Random isotopes in a harmonic Lieb lattice: the zero-point energy

Atoms of mass 1 on the infinite Lieb lattice (A sites at the corners of squares and B sites on their edges) have one displacement x each. An A site (1/3 of all) has 4 neighbours, and a B site has 2 neighbours. A bond costs ½K(x_i − x_j)², with K = 1, and each site has a tether x². Independently, with probability 1/2, each A atom has its mass multiplied by 4.
Bound the quantum ground-state energy per atom, e, with ħ = 1.

Bounds and ranges, including those in percent, are rounded outwards (lower ends down, upper ends up). Gaps and other percentages come from the printed bounds.

Let ξ = 1 or 1/4 be the factor on an A atom's inverse mass, so that ξ_k = ⟨ξᵏ⟩ = 5/8, 17/32, 65/128, 257/512. With D the force-constant matrix in mass-weighted coordinates, e = ½ tr √D per atom. This is 1.058483 to 1.058484 if every ξ = 1, and 0.859462 to 0.859463 if every ξ = 1/4. It is jointly concave in the ξ's and, as a trace norm, jointly convex in their square roots. By Jensen's inequality, the uniform crystal with ξ = 5/8 gives e ≤ 0.9748, and that with ξ = 9/16 = ⟨√ξ⟩² gives e ≥ 0.9585. With Φ the force constants, D has the spectrum of D′ = √Φ M⁻¹ √Φ, which is linear in the ξ's. Raising one ξ lowers D′^(−1/2), and with it the slope of e in any other, so e is also concave in the probability. Two pure domains thus give e ≥ 1/2 × 1.058483 + 1/2 × 0.859462 ≥ 0.9589.

At most μ₀ = 1 mode per atom can have ω > 0. The moments μ_k = tr Dᵏ per atom are sums over closed walks on the atoms. Staying has the weight 6/m on A and 4/m on B, and stepping along a bond −K/m. Using one A atom j times brings a factor ξ_j:
μ₁ = 8/3 + 2ξ₁ = 47/12
μ₂ = 32/3 + (8/3)ξ₁ + 12ξ₂ = 449/24
μ₃ = 128/3 + 16ξ₁ + 24ξ₂ + 72ξ₃ = 4895/48
μ₄ = 512/3 + (256/3)ξ₁ + (416/3)ξ₂ + (8/3)ξ₁² + 192ξ₃ + 432ξ₄ = 58853/96

Now 2e sums ω over the modes, and μ_k sums ω²ᵏ. By Hölder's inequality, e ≤ ½√(μ₀μ₁) ≤ 0.9896 and e ≥ ½√(μ₁³/μ₂) ≥ 0.8960. Polynomials that are nonnegative for ω ≥ 0 and have no odd power beyond ω, summed over the modes, do better:
(ω − 1.5)²(ω − 2.5)²(ω² + 8ω + 19.75) = ω⁶ − 20.75ω⁴ + 238.1875ω² − 480ω + 277.734375 ≥ 0, so 960e ≤ 277.734375μ₀ + 238.1875μ₁ − 20.75μ₂ + μ₃, or e ≤ 0.9630.
ω(ω − 2)²(ω − 2.5)²(404ω³ + 3636ω² + 11821ω + 14580) = 404ω⁸ − 8682ω⁶ + 72845.25ω⁴ − 360575ω² + 364500ω ≥ 0, so 729000e ≥ 360575μ₁ − 72845.25μ₂ + 8682μ₃ − 404μ₄, or e ≥ 0.9425.

Such polynomials with n double roots need the moments up to μ_2n, and the best roots are Gauss nodes. The moments are exact, from an expansion in the fluctuations of ξ with the listed number of terms.
n | μ_2n/μ_(2n−1) | terms | e ≥ | e ≤ | gap/upper bound | seconds from n − 1 to n
2 | 6.01 | 82 | 0.9448 | 0.9629 | 1.9% | 0.003
3 | 6.78 | 259 | 0.95685 | 0.95920 | 0.24% | 0.004
4 | 7.14 | 655 | 0.95848 | 0.95902 | 0.056% | 0.006
5 | 7.28 | 1642 | 0.958936 | 0.958982 | 0.0048% | 0.008
6 | 7.34 | 3700 | 0.958965 | 0.958979 | 0.0015% | 0.02
7 | 7.38 | 8740 | 0.958974 | 0.958979 | 0.00052% | 0.03
In all, 0.958974 ≤ e ≤ 0.958979.

The random mixture lies 0.00005% to 0.00068% above two pure domains, so zero-point motion strictly favours demixing. At other probabilities, with n = 13:
probability | μ₁ | μ₂ | e ≥ | e ≤ | excess over domains
0.1 | 271/60 | 2881/120 | 1.038583 | 1.038584 | 0.0001% to 0.0003%
0.25 | 103/24 | 1057/48 | 1.008731 | 1.008732 | 0.0002% to 0.0005%
0.75 | 85/24 | 739/48 | 0.909221 | 0.909222 | 0.0003% to 0.0006%
0.9 | 199/60 | 1609/120 | 0.879366 | 0.879367 | 0.0001% to 0.0004%